Bounds on the spin states of a ligand-bridged pair of ions of spin 1/2 and 1, with a hole

The cluster has four orbitals and four electrons, with model parameters in eV:
- ion A: orbital d₁ at ε = −4; U = 6
- ligand L: orbital p at ε = −3; U = 3
- ion B: orbitals d₁ and d₂ at ε = −8; U = 6, J = 1
Each atom has Σ εᵢnᵢ + U Σ nᵢ↑nᵢ↓, plus Kanamori's (U − 5J/2)nᵢnⱼ − 2J Sᵢ·Sⱼ + J(c†ᵢ↑c†ᵢ↓cⱼ↓cⱼ↑ + h.c.) for each pair of its orbitals. The hopping −t Σσ (c†ᵢσ cⱼσ + h.c.) has t = 1.5 for A(d₁)–L(p) and B(d₁)–L(p).

E(S) is this finite model's lowest energy with total spin S, measured from −20 eV, the rounded minimum without hopping. Which spin is lowest, and how much of the Hilbert space does a proof need?

Bounds are rounded outwards (lower ones down, upper ones up, after a tiny safety margin that can shift even round values). Differences and percentages come from the printed numbers.

Write n(s) for an atom with n electrons and spin s. The atomic multiplets used below are
- A: 0(0) at 0; 1(1/2) at −4; 2(0) at −2
- L: 0(0) at 0; 1(1/2) at −3; 2(0) at −3
- B: 1(1/2) at −8; 2(1) at −13; 2(0) at −11; 3(1/2) at −11

Sort the states of spin S into classes by the multiplet on each atom. If a state's parts have lengths xₖ, then ⟨H⟩ ≥ Σ fₖxₖ² − 2Σ τₖₗxₖxₗ, where fₖ is class k's atomic energy and τₖₗ, for l < k, is the norm of the hopping between two classes. So this comparison matrix's lowest eigenvalue bounds E(S) from below. H also conserves the parity of the electron count in each of {A(d₁), L(p), B(d₁)} and B(d₂), so each parity sector can have its own matrix, and E(S) is at least the least of their bounds. Numerically a lowest state lies in (odd, odd) for S = 0, 1 and 2. There the matrix has eight classes for S = 0, eight classes for S = 1 and one class for S = 2.

class | A L B | f | τ to earlier rows, S = 0 | τ to earlier rows, S = 1 | τ to earlier rows, S = 2 | x² at the bound, S = 1 | true weight
1 | 1(1/2) 1(1/2) 2(1) | 0 | – | – | – | 0.702 | 0.721
2 | 1(1/2) 1(1/2) 2(0) | 2 | – | – | no such state | 0.013 | 0.013
3 | 0(0) 2(0) 2(1) | 4 | no such state | 2.12 to 1 | no such state | 0.089 | 0.089
4 | 1(1/2) 0(0) 3(1/2) | 5 | 1.84 to 1, 1.06 to 2 | 1.84 to 1, 1.06 to 2 | no such state | 0.059 | 0.050
5 | 1(1/2) 2(0) 1(1/2) | 5 | 1.84 to 1, 1.06 to 2 | 1.84 to 1, 1.06 to 2 | no such state | 0.057 | 0.048
6 | 2(0) 0(0) 2(1) | 5 | no such state | 2.12 to 1 | no such state | 0.065 | 0.064
7 | 0(0) 1(1/2) 3(1/2) | 6 | 1.50 to 4 | 1.50 to 3, 1.50 to 4 | no such state | 0.009 | 0.009
8 | 0(0) 2(0) 2(0) | 6 | 2.12 to 2, 1.50 to 7 | no such state | no such state | – | –
9 | 2(0) 0(0) 2(0) | 7 | 2.12 to 2 | no such state | no such state | – | –
10 | 2(0) 1(1/2) 1(1/2) | 7 | 1.50 to 5, 1.50 to 9 | 1.50 to 5, 1.50 to 6 | no such state | 0.006 | 0.006

With their entries unrounded, the matrices' lowest eigenvalues are at least −1.380, −2.452 and −0.001. Next, keep all states below a cut in f. Alone they give an upper bound. Keeping their coupling to the rest, whose own block is replaced by floors from its comparison matrix, gives a lower bound. For S = 1 the cuts keep 2, 4, 11 and 15 of 15 states. The last row is a verified diagonalization, and the others took 0.08 s in all.

method | E(0) | E(1) | E(2)
classes by charge alone | ≥ −2.443 | ≥ −2.627 | ≥ −0.001
classes by multiplet | ≥ −1.504 | ≥ −2.494 | ≥ −0.001
classes by multiplet and parity | ≥ −1.380 | ≥ −2.452 | ≥ −0.001
cut at 1 eV | [−1.380, 0.001] | [−2.452, 0.001] | [−0.001, 0.001]
cut at 3 eV | [−1.380, 0.001] | [−2.452, 0.001] | [−0.001, 0.001]
cut at 6 eV | [−1.380, −1.222] | [−2.081, −1.954] | [−0.001, 0.001]
cut at 10 eV | [−1.380, −1.379] | [−2.081, −2.080] | [−0.001, 0.001]
all states | [−1.3800, −1.3799] | [−2.0807, −2.0806] | [−0.0001, 0.0001]

For S = 1 the multiplet bound in the sector shown misses the last row's upper end by 0.3714 eV, or 18% of |E(1)|, which measures the gain from hopping. Making the true state's couplings between classes all negative changes nothing, so the slack comes from its parts not attaining the norms and floors. The ground state is a triplet, and the singlet is 700.6 to 700.8 meV higher. Given its upper bound, the rows down to classes by multiplet already exclude the other spins shown.

With every hopping scaled, the bound by multiplet and parity and a numerical eigenvector give these brackets.

factor | E(0) | E(1) | E(2) | width/|E(1)|
0.25 | [−0.08452, −0.08451] | [−0.205, −0.165] | [−0.00001, 0.00001] | 24%
0.5 | [−0.34010, −0.34009] | [−0.758, −0.621] | [−0.00001, 0.00001] | 22%
1.5 | [−2.98808, −2.98807] | [−4.478, −3.884] | [−0.00001, 0.00001] | 15%
2 | [−4.86321, −4.86320] | [−6.630, −5.827] | [−0.00001, 0.00001] | 14%